Positive operators on three qubits: is AB + BA ≥ 0?

X, Y, Z are Pauli matrices, and a string is a product of them. Show that A and B are nonnegative, and decide whether AB + BA ≥ 0, as it would be for numbers.
  (a) A = 11 − 3X₁ − 4Z₂ + 3X₃; B = 3 + X₁Z₂ + 2X₂X₃
  (b) A = 4 + X₁ − Z₂ + 2X₃; B = 2 − X₁Z₂ + X₂X₃
  (c) A = 11 − 4X₁ + 4Z₂ + 3X₃; B = 2 + X₁Z₂ + X₂X₃
  (d) A = 3 + X₁ − Z₂ + X₃; B = 6 − 4X₁Z₂ + 4X₂X₃

Bounds are rounded outwards (lower ones down, upper ones up).

(a) A sum Σ aP of mutually anticommuting strings squares to Σ a², so it is at least −√(Σ a²). Splitting the terms into such groups,
  −3X₁ − 4Z₂ + 3X₃ ≥ −10 (term by term)
and A ≥ 1. Likewise
  X₁Z₂ + 2X₂X₃ ≥ −√(1 + 4) = −√5
and B ≥ 3 − √5 ≥ 0.76. If A and B commuted, that would settle it. But AB − BA = −16iY₂X₃.

Anticommuting pairs drop out of the symmetric product: AB + BA = 66 − 30Z₂ − 12X₁X₂X₃ − 26X₁ + 6X₁Z₂X₃ + 12X₂ + 18X₃ + 22X₁Z₂ + 44X₂X₃. The question is whether M = AB + BA = 66 + 2H is nonnegative, where H = −15Z₂ − 6X₁X₂X₃ − 13X₁ + 3X₁Z₂X₃ + 6X₂ + 9X₃ + 11X₁Z₂ + 22X₂X₃.

Take these blocks side by side (unnormalized, with Z = 1 on ↑):
  |↑⟩ + |↓⟩ on site 1, with ⟨X₁⟩ = 1
  2|↑↑⟩ − 2|↑↓⟩ + |↓↑⟩ − |↓↓⟩ on sites 2 and 3, with ⟨X₂⟩ = 4/5, ⟨Z₂⟩ = 3/5, ⟨X₃⟩ = −1, ⟨X₂X₃⟩ = −4/5, ⟨Z₂X₃⟩ = −3/5
A term's mean is the product of its parts' means in the blocks. This gives ⟨H⟩ = −15·(3/5) − 6·(−4/5) − 13 + 3·(−3/5) + 6·(4/5) + 9·(−1) + 11·(3/5) + 22·(−4/5) = −171/5 = −34.2. Then ⟨M⟩ = 66 + 2·(−34.2) = −2.4, so the inequality is false. M's least eigenvalue (uncertified) is about −2.413.

(b) Grouping the terms,
  X₁ − Z₂ + 2X₃ ≥ −4 (term by term)
and A ≥ 0. Likewise
  −X₁Z₂ + X₂X₃ ≥ −√(1 + 1) = −√2
and B ≥ 2 − √2 ≥ 0.58. But AB − BA = −2iY₂X₃.

Now AB + BA = 16 − 6Z₂ + 2X₁X₂X₃ + 6X₁ − 4X₁Z₂X₃ + 4X₂ + 8X₃ − 8X₁Z₂ + 8X₂X₃. The question is whether M = AB + BA = 16 + 2H is nonnegative, where H = −3Z₂ + X₁X₂X₃ + 3X₁ − 2X₁Z₂X₃ + 2X₂ + 4X₃ − 4X₁Z₂ + 4X₂X₃.

Take these blocks side by side:
  |↑⟩ − |↓⟩ on site 1, with ⟨X₁⟩ = −1
  2|↑⟩ + |↓⟩ on site 2, with ⟨X₂⟩ = 4/5, ⟨Z₂⟩ = 3/5
  |↑⟩ − |↓⟩ on site 3, with ⟨X₃⟩ = −1
This gives ⟨H⟩ = −3·(3/5) + (−1)·(4/5)·(−1) + 3·(−1) − 2·(−1)·(3/5)·(−1) + 2·(4/5) + 4·(−1) − 4·(−1)·(3/5) + 4·(4/5)·(−1) = −42/5 = −8.4. Then ⟨M⟩ = 16 + 2·(−8.4) = −0.8, so the inequality is false. M's least eigenvalue is about −0.828.

(c) Grouping the terms,
  −4X₁ + 4Z₂ + 3X₃ ≥ −11 (term by term)
and A ≥ 0. Likewise
  X₁Z₂ + X₂X₃ ≥ −√(1 + 1) = −√2
and B ≥ 2 − √2 ≥ 0.58. But AB − BA = 8iY₂X₃.

Now AB + BA = 44 + 8Z₂ − 8X₁X₂X₃ − 8X₁ + 6X₁Z₂X₃ + 6X₂ + 12X₃ + 22X₁Z₂ + 22X₂X₃. The question is whether M = AB + BA = 44 + 2H is nonnegative, where H = 4Z₂ − 4X₁X₂X₃ − 4X₁ + 3X₁Z₂X₃ + 3X₂ + 6X₃ + 11X₁Z₂ + 11X₂X₃.

Take these blocks side by side:
  |↑⟩ + |↓⟩ on site 1, with ⟨X₁⟩ = 1
  |↑↑⟩ − |↑↓⟩ + 6|↓↑⟩ − 6|↓↓⟩ on sites 2 and 3, with ⟨X₂⟩ = 12/37, ⟨Z₂⟩ = −35/37, ⟨X₃⟩ = −1, ⟨X₂X₃⟩ = −12/37, ⟨Z₂X₃⟩ = 35/37
This gives ⟨H⟩ = 4·(−35/37) − 4·(−12/37) − 4 + 3·(35/37) + 3·(12/37) + 6·(−1) + 11·(−35/37) + 11·(−12/37) = −838/37 ≤ −22.6486. Then ⟨M⟩ = 44 + 2·(−838/37) = −48/37 ≤ −1.2972, so the inequality is false. M's least eigenvalue is about −1.298.

(d) Grouping the terms,
  X₁ − Z₂ + X₃ ≥ −3 (term by term)
and A ≥ 0. Likewise
  −4X₁Z₂ + 4X₂X₃ ≥ −√(16 + 16) = −4√2
and B ≥ 6 − 4√2 ≥ 0.34. But AB − BA = −8iY₂X₃.

Now AB + BA = 36 − 20Z₂ + 8X₁X₂X₃ + 20X₁ − 8X₁Z₂X₃ + 8X₂ + 12X₃ − 24X₁Z₂ + 24X₂X₃. The question is whether M = AB + BA = 36 + 4H is nonnegative, where H = −5Z₂ + 2X₁X₂X₃ + 5X₁ − 2X₁Z₂X₃ + 2X₂ + 3X₃ − 6X₁Z₂ + 6X₂X₃.

Take these blocks side by side:
  |↑⟩ − |↓⟩ on site 1, with ⟨X₁⟩ = −1
  3|↑↑⟩ − 3|↑↓⟩ + 2|↓↑⟩ − 2|↓↓⟩ on sites 2 and 3, with ⟨X₂⟩ = 12/13, ⟨Z₂⟩ = 5/13, ⟨X₃⟩ = −1, ⟨X₂X₃⟩ = −12/13, ⟨Z₂X₃⟩ = −5/13
This gives ⟨H⟩ = −5·(5/13) + 2·(−1)·(−12/13) + 5·(−1) − 2·(−1)·(−5/13) + 2·(12/13) + 3·(−1) − 6·(−1)·(5/13) + 6·(−12/13) = −133/13 ≤ −10.2307. Then ⟨M⟩ = 36 + 4·(−133/13) = −64/13 ≤ −4.9230, so the inequality is false. M's least eigenvalue is about −4.944.